Ising model on the rectangular lattice, with J₁, J₂, J₃, J₄, J₅ and h

The infinite rectangular lattice consists of the integer points (x, y), with metric R² = x² + 2y². Each site has a spin σ = ±1, and H = Σ J σᵢσⱼ − Σ h σᵢ, counting each pair once, with couplings labelled by symmetry class.

class | R² | example | pairs per site
1 | 1 | (0,0) to (1,0) | 1
2 | 2 | (0,0) to (0,1) | 1
3 | 3 | (0,0) to (1,1) | 2
4 | 4 | (0,0) to (2,0) | 1
5 | 6 | (0,0) to (2,1) | 2

Bound the ground-state energy per site, E₀, for (J₁, J₂, J₃, J₄, J₅, h) = (5, −3, −1, 1, 2, 6), (−3, 1, 1, 1, −1, 1), (−3, −1, 2, 2, −1, 3), (3, 1, 1, 1, −1, 12), (8, 3, 1, 3, 1, 15), (4, 1, 1, −1, 1, 16), (3, 1, 1, 1, 1, 17), (20, 18, 4, 8, 3, 93) and (3, −1, −1, 1, 1, 1).

With spatial averages M = ⟨σ⟩ and C = ⟨σᵢσⱼ⟩, the energy per site is E = J₁C₁ + J₂C₂ + 2J₃C₃ + J₄C₄ + 2J₅C₅ − hM. An inequality that holds in every state of a small cluster can be averaged over all the cluster's symmetry images. That makes it a linear constraint on these moments in any configuration, periodic or not. Below, a, b, c, … are the values on a cluster's sites, in order, and brackets give the classes of their pairs. Each step adds a constraint that the last optimum violates, and minimizes E again. The steps were picked from a wider search, with the final certificate known.

For (5, −3, −1, 1, 2, 6), E = −6M + 5C₁ − 3C₂ − 2C₃ + C₄ + 4C₅. Term by term, E ≥ −21 at the moments (M, C₁, C₂, C₃, C₄, C₅) = (1, −1, 1, 1, −1, −1).
On the pair a (0,0), b (2,1) [in class 5], L₁ = ⟨(1−a)(1−b)⟩ = 1 − 2M + C₅ ≥ 0. It was −2 at the last optimum; now linear programming gives E ≥ −15 at (0, −1, 1, 1, −1, −1).
On the right triangle a (0,0), b (1,0), c (0,1) [ab in class 1; ac in 2; bc in 3], ⟨(a+b−c)²⟩ = 3 + 2C₁ − 2C₂ − 2C₃ ≥ 1, as the sum is odd, so L₂ = 1 + C₁ − C₂ − C₃ ≥ 0. It was −2; now E ≥ −11 at (0, −1, 1, −1, −1, −1).
On (0,0), (1,0), (2,1) [ab in 1; bc in 3; ac in 5], (a+b+c)² ≥ 1 gives L₃ = 1 + C₁ + C₃ + C₅ ≥ 0. It was −2; now E ≥ −9 at (1, −1, 1, −1, −1, 1).
On (0,0), (1,0) [in class 1], L₄ = ⟨(1−a)(1−b)⟩ = 1 − 2M + C₁ ≥ 0. It was −2, but (0, −1, −1, 1, −1, −1) still reaches −9.
On (0,0), (1,0), (2,0) [ab, bc in 1; ac in 4], (a+b+c)² ≥ 1 gives L₅ = 1 + 2C₁ + C₄ ≥ 0. It was −2; now E ≥ −8 at (0, 0, 1, 0, −1, −1).
The certificate is E + 8 = 3L₁ + 3L₂ + L₃ + (1/2)L₅ + (1/2)(1 + C₄), in which no term is negative. From above, a search of periodic cells suggests σ = −1 only where x ≡ 0, 1 mod 4 (4-site cell). Per cell 2 of 4, 0 of 4, 4 of 8, 4 of 4 and 8 of 8 pairs are antiparallel, which matches the optimum, so E₀ = −8.
Relative to the ordering energy (a uniformly random configuration’s energy minus this one’s), 8, the gap went 163%, 88%, 38%, 13%, 13%, 0, and dropping one constraint reopens it to 38% (L₁), 63% (L₂), 13% (L₃) or 13% (L₅). For general couplings the multipliers are h/2 on L₁, (4J₅ − 4J₃ − h)/2 on L₂, (4J₅ − h)/2 on L₃, (J₁ + 2J₃ − 4J₅ + h)/2 on L₅, (4J₃ + h − 2J₂ − 4J₅)/2 on (1 − C₂) and (2J₄ + 4J₅ − J₁ − 2J₃ − h)/2 on (1 + C₄). Varying J₅ alone, the proof holds for 7/4 ≤ J₅ ≤ 2. Below 7/4 the structure is beaten by σ = −1 only where x ≡ 0 mod 3 (3-site cell), with moments (1/3, −1/3, 1, −1/3, −1/3, −1/3).

For (−3, 1, 1, 1, −1, 1), E = −M − 3C₁ + C₂ + 2C₃ + C₄ − 2C₅. With L₁ to L₅, E ≥ −10 at (1, 1, −1, −1, −1, 1).
On (0,0), (2,0) [in class 4], L₆ = ⟨(1−a)(1−b)⟩ = 1 − 2M + C₄ ≥ 0. It was −2; now E ≥ −9 at (0, 1, −1, −1, −1, 1).
On the sites of L₃, (b+c−a)² ≥ 1 gives L₇ = 1 − C₁ + C₃ − C₅ ≥ 0. It was −2; now E ≥ −5 at (0, 1, −1, −1, −1, −1).
On (0,0), (2,0), (1,1) [ac, bc in 3; ab in 4], (a+b+c)² ≥ 1 gives L₈ = 1 + 2C₃ + C₄ ≥ 0. It was −2, but (0, 1, −1, 0, −1, 0) still reaches −5.
On the sites of L₂, (a−b+c)² ≥ 1 gives L₉ = 1 − C₁ + C₂ − C₃ ≥ 0. It was −1; now E ≥ −4 at (1/2, 1/2, −1, −1/2, 0, 0).
The certificate is E + 4 = (1/2)L₆ + 2L₇ + (1/2)L₈ + L₉. Take σ = −1 only where x + 2y ≡ 0, 1 mod 4 (4-site cell). Per cell 2 of 4, 4 of 4, 4 of 8, 4 of 4 and 0 of 8 pairs are antiparallel, and the moments are (0, 0, −1, 0, −1, 1), so E₀ = −4.
Relative to the ordering energy, 4, the gap went 150%, 125%, 25%, 25%, 0, and dropping one constraint reopens it to 19% (L₆), 100% (L₇), 25% (L₈) or 25% (L₉). The simpler choice of σ = −1 only where y ≡ 0 mod 2 (2-site cell) has moments (0, 1, −1, −1, 1, −1), so the certificate's nonzero term is L₆ = 2, and it lies (1/2)·2 = 1 above the lower bound.

For (−3, −1, 2, 2, −1, 3), E = −3M − 3C₁ − C₂ + 4C₃ + 2C₄ − 2C₅. With L₁ to L₉, E ≥ −19/3 at (1/3, 1, 1, −1/3, −1/3, −1/3).
On the sites of L₂, (b+c−a)² ≥ 1 gives L₁₀ = 1 − C₁ − C₂ + C₃ ≥ 0. It was −4/3; now E ≥ −5 at (3/5, 1/5, 1/5, −3/5, 1/5, 1/5).
On (0,0), (1,1) [in class 3], L₁₁ = ⟨(1−a)(1−b)⟩ = 1 − 2M + C₃ ≥ 0. It was −4/5, but (1/3, 1, −1/3, −1/3, −1/3, −1/3) still reaches −5.
On the sites of L₅, (a−b+c)² ≥ 1 gives L₁₂ = 1 − 2C₁ + C₄ ≥ 0. It was −4/3, but (1/3, 1/3, 1/3, −1/3, −1/3, 1/3) still reaches −5.
On a (0,0), b (1,0), c (0,1), d (2,1) [ab in 1; ac in 2; bc, bd in 3; cd in 4; ad in 5], ⟨(b+c+d−a−1)²⟩ = 5 − 4M − 2C₁ − 2C₂ + 4C₃ + 2C₄ − 2C₅ ≥ 1, so L₁₃ = 2 − 2M − C₁ − C₂ + 2C₃ + C₄ − C₅ ≥ 0. It was −2/3; now E ≥ −13/3 at (1/3, 1/3, −1/3, −1/3, −1/3, 1/3).
The certificate is E + 13/3 = (1/6)L₆ + L₇ + (1/3)L₈ + (1/3)L₁₁ + (1/2)L₁₂ + L₁₃. Take σ = −1 only where x + 3y ≡ 0, 1 mod 6 (6-site cell). Per cell 2 of 6, 4 of 6, 8 of 12, 4 of 6 and 4 of 12 pairs are antiparallel, which matches the optimum, so E₀ = −13/3.
Relative to the ordering energy, 13/3, the gap went 46%, 15%, 15%, 15%, 0, and dropping one constraint reopens it to 3.8% (L₆), 38% (L₇), 15% (L₈), 3.8% (L₁₁), 15% (L₁₂) or 15% (L₁₃). As C₂ = −1/3 + (2/3)L₆ + L₇ + (1/3)L₈ + (1/3)L₁₁ − L₁₃, any configuration within ε of E₀ has −1/3 − ε ≤ C₂ ≤ −1/3 + 4ε.

For (3, 1, 1, 1, −1, 12), E = −12M + 3C₁ + C₂ + 2C₃ + C₄ − 2C₅. With L₁ to L₁₃, E ≥ −9 at (1/2, 0, −1, 0, 0, 1).
On (0,0), (0,1) [in class 2], L₁₄ = ⟨(1−a)(1−b)⟩ = 1 − 2M + C₂ ≥ 0. It was −1; now E ≥ −25/3 at (1/3, −1/3, −1/3, −1/3, −1/3, 1).
On the rectangle a (0,0), b (1,0), c (0,1), d (1,1) [ab, cd in 1; ac, bd in 2; ad, bc in 3], ⟨(a+b+c+d−1)²⟩ = 5 − 8M + 4C₁ + 4C₂ + 4C₃ ≥ 1, so L₁₅ = 1 − 2M + C₁ + C₂ + C₃ ≥ 0. It was −2/3; now E ≥ −8 at (1/2, 0, 0, 0, 0, 1).
The certificate is E + 8 = 4L₄ + L₆ + (3/2)L₇ + (1/2)L₁₄ + (1/2)L₁₅ + (1/2)(1 − C₅). Take σ = −1 only where x + 2y ≡ 0 mod 4 (4-site cell). Per cell 2 of 4, 2 of 4, 4 of 8, 2 of 4 and 0 of 8 pairs are antiparallel, which matches the optimum, so E₀ = −8.
Relative to the ordering energy, 8, the gap went 13%, 4.2%, 0, and dropping one constraint reopens it to 21% (L₄), 1.8% (L₆), 4.2% (L₁₄) or 4.2% (L₁₅). Dropping just L₇ costs nothing. For general couplings the multipliers are (h − 2J₂ − 2J₄)/2 on L₄, J₄ on L₆, (4J₃ + h − 2J₁ − 2J₂ − 2J₄)/4 on L₇, (2J₂ + h − 2J₁ − 4J₃ − 2J₄)/4 on L₁₄, (2J₁ + 2J₂ + 4J₃ + 2J₄ − h)/4 on L₁₅ and (2J₁ + 2J₂ − 4J₃ + 2J₄ − 8J₅ − h)/4 on (1 − C₅). Varying J₂ alone, the proof holds for 0 ≤ J₂ ≤ 4. Below 0 the structure is beaten by σ = +1 everywhere, with moments (1, 1, 1, 1, 1, 1).

For (8, 3, 1, 3, 1, 15), E = −15M + 8C₁ + 3C₂ + 2C₃ + 3C₄ + 2C₅. With L₁ to L₁₅, E ≥ −29/3 at (1/3, −1/3, −1/3, 1/3, −1/3, −1/3).
On a (0,0), b (1,0), c (2,0), d (0,1) [ab, bc in 1; ad in 2; bd in 3; ac in 4; cd in 5], ⟨(a+b+c+d−1)²⟩ = 5 − 8M + 4C₁ + 2C₂ + 2C₃ + 2C₄ + 2C₅ ≥ 1, so L₁₆ = 2 − 4M + 2C₁ + C₂ + C₃ + C₄ + C₅ ≥ 0. It was −2/3; now E ≥ −25/3 at (1/3, −1/3, −1/3, 1/3, −1/3, 1/3).
The certificate is E + 25/3 = (7/3)L₄ + (5/6)L₅ + (1/6)L₆ + L₁₄ + 2L₁₆. Take σ = −1 only where x − y ≡ 0 mod 3 (3-site cell). Per cell 2 of 3, 2 of 3, 2 of 6, 2 of 3 and 2 of 6 pairs are antiparallel, which matches the optimum, so E₀ = −25/3.
Relative to the ordering energy, 25/3, the gap went 16%, 0, and dropping one constraint reopens it to 14% (L₄), 20% (L₅), 2.0% (L₆), 4.0% (L₁₄) or 16% (L₁₆). The simpler choice of σ = −1 only where x + y ≡ 0 mod 2 (2-site cell) has moments (0, −1, −1, 1, 1, −1), so the certificate's nonzero term is L₆ = 2, and it lies (1/6)·2 = 1/3 above the lower bound.

For (4, 1, 1, −1, 1, 16), E = −16M + 4C₁ + C₂ + 2C₃ − C₄ + 2C₅. With L₁ to L₁₆, E ≥ −9 at (1/2, 0, 0, 0, 1, 0).
The certificate is E + 9 = 2L₁ + (7/2)L₄ + (3/2)L₁₁ + (1/2)L₁₄ + (1/2)L₁₅ + (1 − C₄). Take σ = −1 only where 2x + y ≡ 0 mod 4 (4-site cell). Per cell 2 of 4, 2 of 4, 4 of 8, 0 of 4 and 4 of 8 pairs are antiparallel, which matches the optimum, so E₀ = −9.
Relative to the ordering energy, 9, dropping one constraint reopens the gap to 33% (L₁), 26% (L₄), 11% (L₁₁), 3.7% (L₁₄) or 3.7% (L₁₅). As M = 1/2 − (1/4)L₄ − (1/4)L₁₁ − (1/4)L₁₄ + (1/4)L₁₅, any configuration within ε of E₀ has 1/2 − (1/2)ε ≤ M ≤ 1/2 + (1/2)ε.

For (3, 1, 1, 1, 1, 17), E = −17M + 3C₁ + C₂ + 2C₃ + C₄ + 2C₅. With L₁ to L₁₆, E ≥ −17/2 at (1/2, 0, 0, 0, 0, 0).
On a (0,0), b (1,0), c (2,0), d (0,1), e (1,1) [ab, bc, de in 1; ad, be in 2; ae, bd, ce in 3; ac in 4; cd in 5], ⟨(a+b+c+d+e−2)²⟩ = 9 − 20M + 6C₁ + 4C₂ + 6C₃ + 2C₄ + 2C₅ ≥ 1, so L₁₇ = 4 − 10M + 3C₁ + 2C₂ + 3C₃ + C₄ + C₅ ≥ 0. It was −1; now E ≥ −42/5 at (3/5, 1/5, 1/5, 1/5, 1/5, 1/5).
On a (0,0), b (1,0), c (2,0), d (0,1), e (1,1), f (2,1) [ab, bc, de, ef in 1; ad, be, cf in 2; ae, bd, bf, ce in 3; ac, df in 4; af, cd in 5], ⟨(a+b+c+d+e+f−3)²⟩ = 15 − 36M + 8C₁ + 6C₂ + 8C₃ + 4C₄ + 4C₅ ≥ 1, so L₁₈ = 7 − 18M + 4C₁ + 3C₂ + 4C₃ + 2C₄ + 2C₅ ≥ 0. It was −4/5; now E ≥ −25/3 at (2/3, 1/3, 1/3, 1/3, 1/3, 1/3).
The certificate is E + 25/3 = (11/6)L₁ + (8/3)L₄ + (5/6)L₆ + (5/3)L₁₁ + (3/4)L₁₄ + (1/12)L₁₈. Take σ = −1 only where 2x + 3y ≡ 0 mod 6 (6-site cell). Per cell 2 of 6, 2 of 6, 4 of 12, 2 of 6 and 4 of 12 pairs are antiparallel, which matches the optimum, so E₀ = −25/3.
Relative to the ordering energy, 25/3, the gap went 2.0%, 0.80%, 0, and dropping one constraint reopens it to 44% (L₁), 13% (L₄), 5.0% (L₆), 5.0% (L₁₁), 4.0% (L₁₄) or 0.80% (L₁₈). For general couplings the multipliers are (8J₅ + h − 2J₁ − 2J₂ − 4J₃ − 2J₄)/6 on L₁, (J₁ − 2J₂ − 4J₃ − 2J₄ − 4J₅ + h)/3 on L₄, (4J₄ + h − 2J₁ − 2J₂ − 4J₃ − 4J₅)/6 on L₆, (2J₃ + h − 2J₁ − 2J₂ − 2J₄ − 4J₅)/3 on L₁₁, (2J₂ + h − 2J₁ − 4J₃ − 2J₄ − 4J₅)/4 on L₁₄ and (2J₁ + 2J₂ + 4J₃ + 2J₄ + 4J₅ − h)/12 on L₁₈. Varying J₅ alone, the proof holds for 3/4 ≤ J₅ ≤ 7/4. Below 3/4 the structure is beaten by σ = +1 everywhere, with moments (1, 1, 1, 1, 1, 1). Above 7/4 it is beaten by σ = −1 only where x ≡ 0 mod 3 (3-site cell), with moments (1/3, −1/3, 1, −1/3, −1/3, −1/3).

For (20, 18, 4, 8, 3, 93), E = −93M + 20C₁ + 18C₂ + 8C₃ + 8C₄ + 6C₅. With L₁ to L₁₈, E ≥ −214/5 at (2/5, −1/5, −1/5, 3/5, −1/5, −1/5).
On a (0,0), b (1,0), c (2,0), d (0,1), e (2,1) [ab, bc in 1; ad, ce in 2; bd, be in 3; ac, de in 4; ae, cd in 5], ⟨(a+b+c+d+e−2)²⟩ = 9 − 20M + 4C₁ + 4C₂ + 4C₃ + 4C₄ + 4C₅ ≥ 1, so L₁₉ = 2 − 5M + C₁ + C₂ + C₃ + C₄ + C₅ ≥ 0. It was −1/5; now E ≥ −85/2 at (1/2, 0, 0, 1/2, 0, 0).
The certificate is E + 85/2 = (5/4)L₁ + 12L₄ + (13/4)L₆ + (93/8)L₁₄ + (13/8)L₁₈ + (3/2)L₁₉. Take σ = −1 only where x − y ≡ 0 mod 4 (4-site cell). Per cell 2 of 4, 2 of 4, 2 of 8, 2 of 4 and 4 of 8 pairs are antiparallel, which matches the optimum, so E₀ = −85/2.
Relative to the ordering energy, 85/2, the gap went 0.71%, 0, and dropping one constraint reopens it to 5.9% (L₁), 10% (L₄), 5.1% (L₆), 12% (L₁₄), 3.1% (L₁₈) or 0.71% (L₁₉). For general couplings the multipliers are (4J₅ + h − 2J₁ − 2J₂ − 2J₃ − 2J₄)/4 on L₁, J₁ − 2J₃ on L₄, (2J₄ + h − 2J₁ − 2J₂ − 2J₃ − 4J₅)/4 on L₆, (6J₂ + h − 2J₁ − 10J₃ − 2J₄ − 4J₅)/8 on L₁₄, (6J₃ + h − 2J₁ − 2J₂ − 2J₄ − 4J₅)/8 on L₁₈ and (2J₁ + 2J₂ − 2J₃ + 2J₄ + 4J₅ − h)/2 on L₁₉. Varying h alone, the proof holds for 88 ≤ h ≤ 96. Below 88 the structure is beaten by σ = −1 only where x − y ≡ 0 mod 3 (3-site cell), with moments (1/3, −1/3, −1/3, 1/3, −1/3, 1/3). Above 96 it is beaten by σ = −1 only where 2x + 3y ≡ 0 mod 6 (6-site cell), with moments (2/3, 1/3, 1/3, 1/3, 1/3, 1/3).

For (3, −1, −1, 1, 1, 1), E = −M + 3C₁ − C₂ − 2C₃ + C₄ + 2C₅. With L₁ to L₁₉, E ≥ −5 at (0, −1, −1, 1, 1, −1).
The certificate is E + 5 = (1/2)L₁ + L₂ + L₅ + (1 − C₃) + (3/2)(1 + C₅). Take σ = −1 only where x + y ≡ 0 mod 2 (2-site cell). Per cell 2 of 2, 2 of 2, 0 of 4, 0 of 2 and 4 of 4 pairs are antiparallel, which matches the optimum, so E₀ = −5.
Relative to the ordering energy, 5, dropping one constraint reopens the gap to 4.0% (L₁), 40% (L₂) or 30% (L₅). The simpler choice of σ = +1 everywhere has moments (1, 1, 1, 1, 1, 1), so the certificate's nonzero terms are L₅ = 4 and 1 + C₅ = 2, and it lies 4 + (3/2)·2 = 7 above the lower bound.

The searches whose results were kept took 0.6 s.